Testing nine moments of five fermion modes

The c are fermion operators, and n = c†c. Does any state have these means?
  (a) ⟨n₁⟩ = 0.42, ⟨n₂⟩ = 0.44, ⟨n₄⟩ = 0.4, ⟨n₂n₄⟩ = 0.08, ⟨n₂n₅⟩ = 0, ⟨n₄n₅⟩ = 0.02, ⟨n₁c†₂c₃⟩ = 0.08, ⟨n₁c†₄c₅⟩ = 0.32, ⟨c†₂c†₅c₄c₃⟩ = −0.1
  (b) ⟨n₁⟩ = 0.28, ⟨n₂⟩ = 0.76, ⟨n₄⟩ = 0.72, ⟨n₂n₄⟩ = 0.72, ⟨n₂n₅⟩ = 0.66, ⟨n₄n₅⟩ = 0.52, ⟨n₁c†₂c₃⟩ = 0.08, ⟨n₁c†₄c₅⟩ = 0.06, ⟨c†₂c†₅c₄c₃⟩ = −0.08
  (c) ⟨n₁⟩ = 0.24, ⟨n₂⟩ = 0.62, ⟨n₄⟩ = 0.6, ⟨n₂n₄⟩ = 0.22, ⟨n₂n₅⟩ = 0.58, ⟨n₄n₅⟩ = 0.54, ⟨n₁c†₂c₃⟩ = 0.22, ⟨n₁c†₄c₅⟩ = 0.28, ⟨c†₂c†₅c₄c₃⟩ = −0.02
  (d) ⟨n₁⟩ = 0.75, ⟨n₂⟩ = 0.35, ⟨n₄⟩ = 0.95, ⟨n₂n₄⟩ = 0, ⟨n₂n₅⟩ = 0.05, ⟨n₄n₅⟩ = 0.65, ⟨n₁c†₂c₃⟩ = 0, ⟨n₁c†₄c₅⟩ = 0.5, ⟨c†₂c†₅c₄c₃⟩ = 0.25

(a) For A = x₁·n₁c₂ + x₂·n₂c₃ + x₃·c†₄c₅c₂ + x₄·n₄c₃ with real x, every state has ⟨A†A + AA†⟩ = xᵀMx ≥ 0 (the T2 condition). Here Mᵢⱼ is the real part of ⟨Oᵢ†Oⱼ + OⱼOᵢ†⟩, for the operators O in A. The given means are real, so the adjoint of each operator has the same mean:
  M₁₁ = ⟨n₁⟩; M₁₂ = −⟨n₁c†₂c₃⟩; M₁₃ = ⟨n₁c†₄c₅⟩; M₁₄ = 0
  M₂₂ = ⟨n₂⟩; M₂₃ = −⟨c†₂c†₅c₄c₃⟩; M₂₄ = ⟨n₂n₄⟩
  M₃₃ = ⟨n₄⟩ − ⟨n₂n₄⟩ + ⟨n₂n₅⟩ − ⟨n₄n₅⟩; M₃₄ = ⟨c†₂c†₅c₄c₃⟩
  M₄₄ = ⟨n₄⟩
With the given numbers, M = [[0.42, −0.08, 0.32, 0], [−0.08, 0.44, 0.1, 0.08], [0.32, 0.1, 0.3, −0.1], [0, 0.08, −0.1, 0.4]]. No principal 2 × 2 minor is negative. Completing squares,
  50xᵀMx = (1/20)(4x₂ − 5x₃ + 20x₄)² + (1/21)(21x₁ − 4x₂ + 16x₃)² + (1/11004)(760x₂ + 131x₃)² − (20994/655)x₂².

The squared forms are independent, so a negative coefficient makes xᵀMx negative for some x, and no state has these means. For example, A = 2n₁c₂ + n₂c₃ − n₄c₃ − 2c†₄c₅c₂ demands 4⟨n₁⟩ + ⟨n₂⟩ + 5⟨n₄⟩ − 6⟨n₂n₄⟩ + 4⟨n₂n₅⟩ − 4⟨n₄n₅⟩ − 4⟨n₁c†₂c₃⟩ − 8⟨n₁c†₄c₅⟩ + 8⟨c†₂c†₅c₄c₃⟩ ≥ 0, but 4·0.42 + 0.44 + 5·0.4 − 6·0.08 − 4·0.02 − 4·0.08 − 8·0.32 + 8·(−0.1) = −0.12.

(b) With the given numbers, M = [[0.28, −0.08, 0.06, 0], [−0.08, 0.76, 0.08, 0.72], [0.06, 0.08, 0.14, −0.08], [0, 0.72, −0.08, 0.72]]. Completing squares,
  50xᵀMx = (4/9)(9x₂ − x₃ + 9x₄)² + 2(−2x₁ + x₂ + 4x₃)² + (1/6)(6x₁ + 19x₃)² − (1541/18)x₃².

No state has these means: A = n₂c₃ − n₄c₃ − c†₄c₅c₂ demands ⟨n₂⟩ + 2⟨n₄⟩ − 3⟨n₂n₄⟩ + ⟨n₂n₅⟩ − ⟨n₄n₅⟩ + 4⟨c†₂c†₅c₄c₃⟩ ≥ 0, but 0.76 + 2·0.72 − 3·0.72 + 0.66 − 0.52 + 4·(−0.08) = −0.14.

(c) With the given numbers, M = [[0.24, −0.22, 0.28, 0], [−0.22, 0.62, 0.02, 0.22], [0.28, 0.02, 0.42, −0.02], [0, 0.22, −0.02, 0.6]]. Completing squares,
  50xᵀMx = (1/12)(12x₁ − 11x₂ + 14x₃)² + (1/168)(83x₂ + 28x₃ − 6x₄)² + (1/23352)(391x₂ + 834x₄)² − (44429/1668)x₂².

No state has these means: A = 2n₁c₂ + n₂c₃ − c†₄c₅c₂ demands 4⟨n₁⟩ + ⟨n₂⟩ + ⟨n₄⟩ − ⟨n₂n₄⟩ + ⟨n₂n₅⟩ − ⟨n₄n₅⟩ − 4⟨n₁c†₂c₃⟩ − 4⟨n₁c†₄c₅⟩ + 2⟨c†₂c†₅c₄c₃⟩ ≥ 0, but 4·0.24 + 0.62 + 0.6 − 0.22 + 0.58 − 0.54 − 4·0.22 − 4·0.28 + 2·(−0.02) = −0.04.

(d) With the given numbers, M = [[0.75, 0, 0.5, 0], [0, 0.35, −0.25, 0], [0.5, −0.25, 0.35, 0.25], [0, 0, 0.25, 0.95]]. Completing squares,
  20xᵀMx = (5/3)(3x₁ + 2x₃)² + (1/7)(7x₂ − 5x₃)² + (1/19)(5x₃ + 19x₄)² − (1817/399)x₃².

No state has these means: A = n₁c₂ − n₂c₃ − c†₄c₅c₂ demands ⟨n₁⟩ + ⟨n₂⟩ + ⟨n₄⟩ − ⟨n₂n₄⟩ + ⟨n₂n₅⟩ − ⟨n₄n₅⟩ + 2⟨n₁c†₂c₃⟩ − 2⟨n₁c†₄c₅⟩ − 2⟨c†₂c†₅c₄c₃⟩ ≥ 0, but 0.75 + 0.35 + 0.95 + 0.05 − 0.65 − 2·0.5 − 2·0.25 = −0.05.